Bounds on the pair-binding energy of a 12-site piece of the triangular lattice in the attractive Hubbard model

The sites, with one orbital each, lie on a triangular grid:

   1
 2   3   4           5
       6   7   8   9
            10  11
              12

The 18 nearest-neighbour bonds are 1–2–3–4, 6–7–8–9, 10–11–12, 1–3, 3–6, 4–6, 4–7, 5–9, 7–10, 8–10, 8–11, 9–11 and 10–12. The Hamiltonian is H = −t Σ hᵢⱼ + U Σ nᵢ↑nᵢ↓, where hᵢⱼ = Σσ (c†ᵢσ cⱼσ + h.c.) hops along a bond. Here t = 1 and U = −4, so energies are in units of t.

E(N) is the lowest energy of this finite lattice model with N electrons and any spin. We bound Δ = E(12) + E(10) − 2E(11).

Bounds are rounded outwards (lower ones down, upper ones up). Differences and percentages come from the printed numbers.

The one-electron levels are −3.4228, −2.6966, −1.5249, −1.0396, −0.2604, 0.2967, 1 (twice), 1.2327, 1.5391, 1.7787 and 2.0973, so 11 free electrons leave an open shell, with one in the orbital at 0.2967. Site by site, the frontier orbital is (0.13, 0.13, −0.17, −0.11, 0.66, −0.11, 0.31, −0.21, −0.20, 0.33, −0.39, 0.19) at 0.2967.

energy | N = 10 | N = 11 | N = 12 | second difference
free electrons | −17.8886 | −17.5919 | −17.2952 | 0.0000
least interaction energy | −20 | −20 | −24 | −4
best determinant found (upper bounds) | −27.516 | −28.817 | −31.034 | −0.916
Lanczos vector (upper bounds) | −29.367 | −30.540 | −32.932 | −1.219

The Lanczos vectors have spins 0, 1/2 and 0. To prove Δ < 0, a lower bound on E(11) must exceed the mean of its neighbours' upper bounds, −31.1495. For each N we minimize ⟨H⟩ over moments for which ⟨A†B⟩ is a positive semidefinite matrix and ⟨A†(Σnᵢ − N)⟩ = 0, averaging over the four permutations of the sites that preserve H, and verify the dual solution in interval arithmetic. For N = 11 every multiplet has a member with total Sᶻ = ½, so that is fixed too. Rung 0 draws A and B from 1, cᵢσ, nᵢ, nᵢ↑nᵢ↓, cᵢ↑cᵢ↓ and the spins Sᵢ, and each later rung adds a family, all together with adjoints, spin-rotated images and i ↔ j.

rung | added | most moments | seconds | E(10) ≥ | E(11) ≥ | E(12) ≥ | Δ ≥ | Δ ≤
0 | – | 635 | 0.3 | −37.889 | −37.593 | −41.296 | −18.105 | 12.887
1 | nᵢ↓cᵢ↑ on the 12 sites | 913 | 0.5 | −30.423 | −31.853 | −34.209 | −3.552 | 1.407
2 | c†ⱼ↓cᵢ↑cᵢ↓ on the 18 bonds | 2486 | 6.3 | −30.269 | −31.535 | −33.916 | −3.105 | 0.771

No rung decides the sign of Δ, which the trial states put at −1.219. The last brackets on the three energies are 0.902, 0.995 and 0.984 wide, which makes that on Δ 3.876 wide, or 318% of the trial states' |Δ|.

Rung 2 gives these bounds when it is told less about the sector. With only the mean number fixed, it admits an equal mixture of 10 and 12 electrons, so no list of operators could prove Δ < 0.

rung 2 with | E(10) ≥ | E(11) ≥ | E(12) ≥ | Δ ≥ | Δ ≤
no condition on Sᶻ | −30.269 | −32.184 | −33.916 | −3.105 | 2.069
only ⟨Σnᵢ⟩ = N | −30.271 | −32.185 | −33.916 | −3.107 | 2.071

These are some of the last rung's uncertified moments, with the symmetry-averaged trial states' in brackets.

moment | N = 10 | N = 11 | N = 12
⟨n₁⟩ | 0.793 (0.783) | 0.851 (0.784) | 0.918 (0.841)
⟨n₃⟩ | 0.822 (0.684) | 0.867 (0.758) | 0.896 (0.764)
⟨n₄⟩ | 0.716 (0.729) | 0.746 (0.679) | 0.817 (0.760)
⟨n₅⟩ | 0.966 (0.986) | 1.367 (1.672) | 1.649 (1.858)
⟨n₇⟩ | 0.906 (0.776) | 0.991 (0.989) | 1.056 (1.136)
⟨n₈⟩ | 0.795 (0.954) | 0.862 (0.951) | 0.914 (0.874)
⟨n₉⟩ | 1.014 (1.012) | 1.002 (0.918) | 1.048 (1.107)
Σ⟨nᵢ↑nᵢ↓⟩ | 3.746 (3.553) | 4.087 (3.835) | 4.829 (4.603)

Around other electron numbers, rung 2 gives:

N | E(N) ≥ | E(N) ≤ | Δ ≥ | trial Δ | Δ ≤
7 | −22.987 | −22.126 | – | – | –
8 | −25.928 | −25.266 | −0.033 | 1.691 | 3.015
9 | −27.578 | −26.715 | −2.767 | −1.203 | 0.523
10 | −30.269 | −29.367 | −0.379 | 1.479 | 3.283
11 | −31.535 | −30.540 | −3.105 | −1.219 | 0.771
12 | −33.916 | −32.932 | −0.604 | 1.698 | 3.666
13 | −34.933 | −33.626 | −3.668 | −1.655 | 0.959
14 | −37.004 | −35.975 | −0.867 | 1.738 | 3.796
15 | −37.884 | −36.586 | – | – | –